Weighted Anderson clusters for the spin-(½, ½, 1, ½) Heisenberg dimer–plaquette chain

Each cell n ∈ ℤ has spins aₙ, bₙ, cₙ and dₙ of lengths ½, ½, 1 and ½ (ħ = 1), and

H = Σₙ [aₙ·bₙ + aₙ·cₙ + bₙ·dₙ + cₙ·dₙ − 0.5 bₙ·cₙ + 0.25 dₙ·aₙ₊₁].

Bound the ground-state energy per cell, e, by sharing each coupling among its copies in a finite cluster, equally and then optimally.

Gaps and percentage ranges come from the printed, rounded bounds, and the ranges are rounded outwards (lower ends down, upper ends up).

If the translates of K add up to H, then e is at least K's lowest level. All bounds are verified and rounded outwards. On the consecutive sites a₁, b₁, c₁, d₁, a₂ (written a₁…a₂), equal shares give

K = a₁·b₁ + a₁·c₁ + b₁·d₁ + c₁·d₁ − (1/2) b₁·c₁ + (1/4) d₁·a₂.

The sectors of K begin at −2.6875 for total spin 0 (3 multiplets), −2.77903 for 1 (6), −1.230 for 2 (4) and 1.3125 for 3 (1). So e ≥ −2.780.

On a₁…a₃, equal shares give

K = (1/2) (a₁·b₁ + a₂·b₂ + a₁·c₁ + a₂·c₂ + b₁·d₁ + b₂·d₂ + c₁·d₁ + c₂·d₂) − (1/4) (b₁·c₁ + b₂·c₂) + (1/8) (d₁·a₂ + d₂·a₃).

The lowest sectors of K begin at −2.774605 for total spin ½ (62 multiplets), −2.763 for 3/2 (83), −2.040 for 5/2 (62) and −1.238 for 7/2 (29). So e ≥ −2.7747.

The lowest multiplet has ⟨c₁·d₁⟩ = −0.832 and ⟨c₂·d₂⟩ = −0.828; ⟨d₁·a₂⟩ = −0.101 and ⟨d₂·a₃⟩ = −0.150. To first order, moving part of a positive coupling to a copy with a higher mean raises the level. Optimizing and rounding gives

K = 0.05 a₁·b₁ + 0.95 a₂·b₂ + 0.05 a₁·c₁ + 0.95 a₂·c₂ + 0.4 b₁·d₁ + 0.6 b₂·d₂ + 0.4 c₁·d₁ + 0.6 c₂·d₂ − 0.25 b₁·c₁ − 0.25 b₂·c₂ + 0.15 d₁·a₂ + 0.1 d₂·a₃.

The lowest sectors of K begin at −2.77244 for total spin ½, −2.759 for 3/2, −2.664 for 5/2 and −1.880 for 7/2. So e ≥ −2.7725. This cluster's −2.7723 in the table below uses the shares before rounding.

Matrix-product states of bond dimension χ give e ≤ −2.531 (χ = 2), −2.7615 (χ = 4), −2.7659 (χ = 8), −2.7663 (χ = 16) and −2.7664 (χ = 32 to 48). For 11 of the 26 clusters tried, picked by their results, the table has the lower bound with equal shares, that level's total spin, and the bound with optimized shares. A gap is the distance to −2.7664 as a fraction of |e| ≈ 2.7664.

cluster | spins | states | equal shares | total spin | gap | optimized | gap | time
a₁…a₂ | 5 | 48 | −2.780 | 1 | 0.49% | −2.780 | 0.49% | 0.01 s
d₁…a₃ | 6 | 96 | −2.7754 | 3/2 | 0.33% | −2.7754 | 0.33% | 0.01 s
a₁…c₂ | 7 | 288 | −2.7763 | ½ | 0.36% | −2.7754 | 0.33% | 0.06 s
b₁…a₃ | 8 | 576 | −2.777 | 0 | 0.38% | −2.7754 | 0.33% | 0.09 s
a₁…a₃ | 9 | 1152 | −2.7747 | ½ | 0.30% | −2.7723 | 0.21% | 0.1 s
a₁…b₃ | 10 | 2304 | −2.886 | 0 | 4.3% | −2.7723 | 0.21% | 0.3 s
d₁…a₄ | 10 | 2304 | −2.7738 | 0 | 0.27% | −2.7722 | 0.21% | 0.1 s
b₁…c₃ | 10 | 3456 | −2.7699 | 3/2 | 0.13% | −2.7698 | 0.12% | 0.2 s
c₁…d₃ | 10 | 3456 | −2.834 | ½ | 2.4% | −2.7723 | 0.21% | 0.7 s
a₁…c₃ | 11 | 6912 | −2.7697 | 1 | 0.12% | −2.7689 | 0.090% | 0.4 s
b₁…a₄ | 12 | 13824 | −2.7712 | 3/2 | 0.17% | −2.7688 | 0.087% | 1 s

So −2.7688 ≤ e ≤ −2.7664. The lower bound comes from the row b₁…a₄, by a separate certificate that is not printed. The cluster c₁…d₃, which cuts a₁·c₁, b₁·d₁, b₁·c₁ on the left and d₃·a₄ on the right, leaves an optimized gap of 0.0059, which is 1.7 times the 0.0034 of b₁…c₃, which cuts a₁·b₁, a₁·c₁ on the left and b₃·d₃, c₃·d₃ on the right. On d₁…a₄ optimizing gains 0.0016. With the rest kept equal, reweighting aₙ·bₙ, aₙ·cₙ, bₙ·dₙ and cₙ·dₙ alone recovers 20% of the unrounded gain; bₙ·cₙ alone, under 0.1%; dₙ·aₙ₊₁ alone, 86% (separate gains need not add up).

On b₁…a₄, the rounded shares below, listed from left to right, prove e ≥ −2.7689. This cluster's −2.7688 in the table above uses the shares before rounding. At the optimum, some state of the lowest level gives all copies of a term one mean. The means are uncertified.

term | copies' means at equal shares | new shares | common mean at the optimum | trial state
aₙ·bₙ | −0.42, −0.42 | 0.57, 0.43 | −0.416 | −0.416
aₙ·cₙ | −0.83, −0.83 | 0.57, 0.43 | −0.832 | −0.832
bₙ·dₙ | −0.42, −0.42, −0.41 | 0.32, 0.6, 0.08 | −0.416 | −0.416
cₙ·dₙ | −0.83, −0.83, −0.83 | 0.32, 0.6, 0.08 | −0.832 | −0.832
bₙ·cₙ | 0.50, 0.50, 0.50 | −0.17, −0.16, −0.17 | 0.500 | 0.500
dₙ·aₙ₊₁ | −0.10, −0.07, −0.15 | 0.11, 0.13, 0.01 | −0.092 | −0.083

The classical energy is −1.8125, so fluctuations deepen it by 52.6 to 52.8%. Linear spin-wave theory gives −2.6889, above [−2.7688, −2.7664].